Second-order bounds on the dipole moment μ_z of triplet BeN⁺

BeN⁺ has a bond of 1.59 Å, with z pointing from Be to N. Ĥ is the Coulomb Hamiltonian of 6 electrons (4 more are frozen) in 8 orbitals: 3σ² 4σ² 1π² of Hartree–Fock (ROHF) in cc-pVTZ, and the 4 virtual combinations closest to the ANO-RCC-MB space. Its rounded integrals define a finite-basis problem, not the continuum one. Energies are in Eh, with totals counted from E(ROHF) = −68.685 Eh. The spin-averaged Fock levels are 3σ −1.227 (79% on N), 4σ −0.706 (88% on N), 1π −0.421 (91% on N), 5σ −0.301 (95% on Be), 2π −0.120 (91% on Be) and 6σ 0.172 (71% on Be). Percentages are uncertified weights of orbitals on atoms and, below, of vectors in excitations i → a of the ROHF determinant (only the largest are listed).

ψ is the lowest of 384 ³A₂ states (in C₂v), and A is the dipole moment μ_z, Σqz over all charges q, about the centre of nuclear charge (in D). Operators are projected on these states. Enclose ⟨A⟩ in ψ with a width quadratic in the error of the trial states φ: Ritz vectors in the Hartree–Fock determinant's Krylov spaces. A sharp floor under the second level may be used. Bounds are rounded outwards. Widths are taken from the printed bounds; other table entries, intermediate steps and diagnostics use unrounded values.

As exceptions, shares of the width and ratios quoted in the text come from the printed numbers. The bound s on the sine of φ's angle to ψ is rounded up.

The one-electron matrix of A has the rounded eigenvalues −4.76, −2.57 (×2), −1.16, 2.33, 4.99 (×2), 8.92, and the frozen electrons add 4.18. Filling the unrounded ones from either end with 4 up spins and 2 down spins gives A₋ = −14.3 ≤ A ≤ A₊ = 39.4. The second ³A₂ level (85% 4σ → 5σ), rounded down, is β = 0.065. A verified Cholesky factorization of Ĥ − β plus a rank-one term proves that only ψ lies below it (this step needs the whole matrix, and is not timed below). Let E and a be the means in φ, r = (Ĥ − E)φ, σ = ‖r‖ and f = (A − a)φ. By Temple and Eckart, the sine of φ's angle to ψ is at most s = σ/√(σ² + (β − E)²).

For x ⊥ φ, subtracting [Ĥ, |x⟩⟨φ| − |φ⟩⟨x|] from A leaves ⟨A⟩ unchanged since ψ is an eigenstate (the hypervirial theorem). In φ, the mean becomes a′ = a − 2⟨r, x⟩ and the spread ρ = ‖f − Kx‖, where K is Ĥ − E projected off φ. Splitting ψ along and across φ then puts ⟨A⟩ between a′ ∓ 2sρ + s²(A∓ − a′ ∓ 2σ‖x‖), and solving Kx ≈ f removes the term linear in s.

Krylov 12 has E = −0.0365 and σ = 0.01168, so s = 0.01168/√(0.01168² + 0.1015²) ≈ 0.115. It has a = −6.967, ‖f‖ = 4.659 and ⟨r, f⟩ = 0.00529. On f, K has mean 0.31728 and root mean square 0.39897, so the best multiple is x = (0.31728/0.39897²) f = 1.99 f, with ρ = 4.659×√(1 − (0.31728/0.39897)²) ≈ 2.82. With x minimizing ρ among m vectors f, Kf, …:
m | ms | ρ | ‖x‖ | a′ | 2sρ | lower | upper
0 | – | 4.66 | 0 | −6.967 | 1.07 | −8.2 | −5.2
1 | 3 | 2.82 | 9.29 | −6.989 | 0.646 | −7.8 | −5.7
2 | 10 | 2.51 | 11.3 | −6.986 | 0.574 | −7.7 | −5.8
4 | 17 | 1.61 | 18.1 | −6.985 | 0.367 | −7.5 | −6.0
8 | 25 | 0.714 | 25.8 | −6.957 | 0.163 | −7.3 | −6.1
16 | 34 | 0.0513 | 29.2 | −6.931 | 0.0117 | −7.05 | −6.30
32 | 50 | 7.39×10⁻⁶ | 29.2 | −6.931 | 1.69×10⁻⁶ | −7.04 | −6.31

At m = 16 the bounds are −6.931 − 0.0117 − 0.0131×(7.37 + 0.68) and −6.931 + 0.0117 + 0.0131×(46.33 + 0.68). The two terms in ρ are then 3.1% of the width, against 71% at m = 0. The last x is 85% 4σ → 5σ, and its largest contributions to a′ − a are −0.027 (1π → 2π), 0.019 (4σ 1π → 5σ 2π) and 0.017 (4σ² → 5σ²).

Diagonalization gives −6.928, from which these errors are counted. Each row uses the first m within 15% of its best width (before clipping to A's range), and the last column divides its width by 1.33, the distance from ROHF's −8.26 to the uncertified true −6.93 (A₋ or A₊ marks a bound no better than that):
φ | dimension | σ | s | error of a | of the last a′ | width at m = 0 | m used | lower | upper | relative width
ROHF | 1 | 0.195 | 0.949 | −1.3 | 0.072 | 54 | 0 | A₋ | A₊ | 40
Krylov 2 | 2 | 0.0863 | 0.683 | −1.2 | −0.18 | 34 | 2 | A₋ | 18 | 24
Krylov 4 | 4 | 0.0445 | 0.414 | −0.95 | −0.16 | 17 | 8 | −10 | 2 | 9.0
Krylov 6 | 6 | 0.0353 | 0.334 | −0.65 | −0.11 | 13 | 8 | −8.6 | −1.3 | 5.5
Krylov 8 | 8 | 0.0240 | 0.232 | −0.32 | −0.046 | 7.1 | 16 | −7.5 | −4.3 | 2.4
Krylov 12 | 12 | 0.0117 | 0.115 | −0.039 | −0.0028 | 3.0 | 16 | −7.05 | −6.30 | 0.56
Krylov 16 | 16 | 0.00181 | 0.0178 | −0.0018 | −1.3×10⁻⁵ | 0.36 | 32 | −6.931 | −6.913 | 0.014

For ROHF the commutator gains less than 15%. From Krylov 2 to Krylov 16, s falls 38-fold, the plain width 94-fold and the corrected one 1800-fold. The ROHF value, −8.2622, is first excluded by Krylov 8, and Krylov 16 proves that correlation in this space raises ⟨A⟩ by 1.331 to 1.350 D. ⟨A⟩ is negative, as Krylov 6 is the first to prove. Of the uncertified shift, 1.33, changes of occupation (chiefly 4σ −0.073, 1π −0.018, 5σ +0.056, 2π +0.029 and 6σ +0.021) supply 0.84. The other 0.49 is off-diagonal, A_pq times the density matrix, with its largest terms from 4σ–5σ (2×1.98×0.152 ≈ 0.60), 1π–2π (4×1.80×0.0148 ≈ 0.11) and 5σ–6σ (2×2.44×(−0.0193) ≈ −0.094).

Changing Be–N from 1.59 Å, with new orbitals, Krylov 16 gives:
Be–N | ROHF | range | s | m | ρ | a′ | lower | upper
1.40 Å | −7.63 | [−12.7, 35.7] | 0.0083 | 32 | 1.1×10⁻⁶ | −6.8930 | −6.8935 | −6.8900
1.90 Å | −8.48 | [−16.8, 45.4] | 0.052 | 16 | 0.087 | −6.07 | −6.12 | −5.92
2.10 Å | −8.19 | [−18.5, 49.2] | 0.053 | 16 | 0.084 | −5.70 | −5.75 | −5.53
2.50 Å | −7.3 | [−21.6, 57] | 0.043 | 16 | 0.076 | −6.19 | −6.23 | −6.06

So ⟨A⟩ is lower at 1.59 Å than at any other value shown, and ⟨A⟩ is higher at 2.10 Å than at any other value shown.